The C12–C13 π bond order in the perylene radical cation from density matrices under an energy cap

The perylene radical cation, C₂₀H₁₂⁺, has the SMILES c1cc2cccc3c4cccc5cccc(c(c1)c23)c54 when neutral, whose order numbers its heavy atoms. It is held planar, with these (y, z) in Å and their images under y → −y and z → −z: C1 (−2.43, −2.87), C2 (−1.23, −3.56), C3 (0, −2.86), C6 (2.44, −1.48), C7 (1.25, −0.73), C19 (0, −1.43). Hydrogens lie on the outer bisectors, with C–H = 1.09 Å. Ĥ is the Coulomb Hamiltonian of 9 of its 19 valence π electrons (122 electrons in all are frozen) in 7 orbitals: π₆² π₇² π₈² π₉² π₁₀¹ of Hartree–Fock (ROHF) in 6-31G, and the lowest 2 of the 10 virtual π combinations closest to the STO-3G space. Its rounded integrals define a finite-basis problem, not the continuum one. Energies are in mEh, with totals counted from E(ROHF) = −763.916 Eh. The spin-averaged Fock levels are π₆ −472 (10% each on C12 and C3), π₇ −469 (21% each on C19 and C20), π₈ −463 (13% each on C12 and C3), π₉ −461, π₁₀ −289, π₁₁ −38 and π₁₂ 68 (21% each on C19 and C20). Percentages are uncertified weights of orbitals on atoms and, below, of vectors in excitations i → a of the ROHF determinant (only the largest are listed).

ψ is the lowest of 118 ²Au states (in D₂h), and A is the C12–C13 π bond order, ½(u†v + v†u) summed over spin, for their atomic p_x orbitals u and v, averaged over its D₂h images. Operators are projected on these states. Atomic orbitals are the valence STO-3G functions, projected on all valence π orbitals, inactive ones included, and Löwdin-orthogonalized. Enclose ⟨A⟩ in ψ by semidefinite programs over the 197 elements of the spin-averaged one- and two-electron density matrices, given the electron number N, the spin S and an upper bound U on the energy. Only the mean of S² is imposed, which is weaker than working in the state of largest S_z. Bounds are rounded outwards. Widths are taken from the printed bounds; other table entries, intermediate steps and diagnostics use unrounded values.

The one-electron matrix of A has the rounded eigenvalues −0.0224, −0.0148, 0 (×3), 0.04, 0.0726, and the frozen electrons add 0.4372. Filling the unrounded ones from either end with 5 up spins and 4 down spins gives A₋ = 0.362 ≤ A ≤ A₊ = 0.663. Shell by shell, ROHF gives 0.43722 (frozen electrons) + 2×0.00471 (π₆) − 2×0.01214 (π₇) + 2×0.06226 (π₈) ≈ 0.5469. Every state has ⟨O†O⟩ ≥ 0 for O ~ aa (D), a†a† (Q) and a†a (G), and ⟨O†O + OO†⟩ ≥ 0 for aaa (T1) and a†aa (T2). For O ~ a†a that keep its spin and spatial symmetry, the eigenstate ψ also obeys 3 Brillouin equations ⟨[Ĥ, O]⟩ = 0 (B) and, being the lowest, stability, ⟨[O†, [Ĥ, O]]⟩ ≥ 0 (St). So ⟨A⟩ lies between the extremes of A over all density matrices that pass these tests and have ⟨Ĥ⟩ ≤ U; no gap is needed. With U = −18.60, from full CI, verified dual solutions give these intervals, whose widths are in units of 0.000877, the distance from ROHF's 0.546864 to the uncertified true 0.545987:
conditions | largest block | seconds | energy ≥ | ⟨A⟩ | width
D and occupations ≤ 2 | 10 | 0.074 | −1593 | [0.362, 0.663] | 340
DQ | 10 | 0.091 | −82 | [0.494, 0.574] | 91
DQG | 13 | 0.15 | −25.3 | [0.535, 0.556] | 24
DQG + B | 13 | 0.16 | −25.3 | [0.5393, 0.5488] | 11
DQG + T1 + T2 | 86 | 1.8 | −20.1 | [0.5411, 0.5505] | 11
DQG + T1 + T2 + B | 86 | 1.8 | −20.1 | [0.5436, 0.5472] | 4.1

B removes 55% of the DQG width. It cannot raise the energy bound, since the relaxed set is closed under orbital rotations. T1 and T2 take the distance from that bound to U from 6.7 to 1.5, for which a square-root law predicts a width of 0.021×√(1.5/6.7) ≈ 0.0099; it is 0.0094. Keeping occupations between 0 and 2, DQG + B gives [0.538, 0.550] without D, [0.524, 0.552] without Q and [0.498, 0.561] without G.

On states of this N and S, with the squares O†O sorted by O's spin, the DQG certificates read, with rounded multipliers, A − 0.535 ⪰ 0.000851(U − Ĥ) + squares, whose mean in ψ includes 43% from singlet G, 34% from triplet G and 16% from singlet Q; and 0.556 − A ⪰ 0.000753(U − Ĥ) + squares, whose mean in ψ includes 47% from singlet G, 21% from triplet G and 20% from singlet Q. DQG's extreme one-electron density matrices (uncertified) differ most in:
element | of A | at the minimum | in ψ | at the maximum
π₆–π₁₂ | 0.0263 | −0.143 | −0.003 | 0.165
π₉–π₁₁ | 0 | 0.022 | 0.001 | −0.023
π₈ | 0.0623 | 1.944 | 1.987 | 1.987
π₁₀ | 0 | 1.056 | 1.009 | 1.023
The minimum has |⟨[Ĥ, O]⟩| = 110 for the rotation of π₆ into π₁₂, and a violated doublet T2 condition, led by a†(π₁₁) a(π₁₂) a(π₈). The maximum has |⟨[Ĥ, O]⟩| = 140 for the rotation of π₆ into π₁₂, and a violated doublet T2 condition, led by a†(π₁₁) a(π₇) a(π₁₂).

Looser caps give these intervals, beside the extremes over genuine states under the same cap:
cap U | all ²Au states (uncertified) | DQG | DQG + B | DQG + B + St
none | – | [0.362, 0.663] | [0.394, 0.634] | [0.396, 0.633]
0 (ROHF) | [0.530, 0.563] | [0.521, 0.566] | [0.525, 0.554] | [0.525, 0.554]
−18.2 (CISD) | [0.5436, 0.5484] | [0.535, 0.556] | [0.5390, 0.5489] | [0.5390, 0.5489]
−18.60 (full CI) | [0.54561, 0.54636] | [0.535, 0.556] | [0.5393, 0.5488] | [0.5393, 0.5488]

With no cap, B and St leave 79% of DQG's interval, and B alone 80%. Every interval contains the ROHF value, 0.54686, so the direction of the correlation shift is not decided.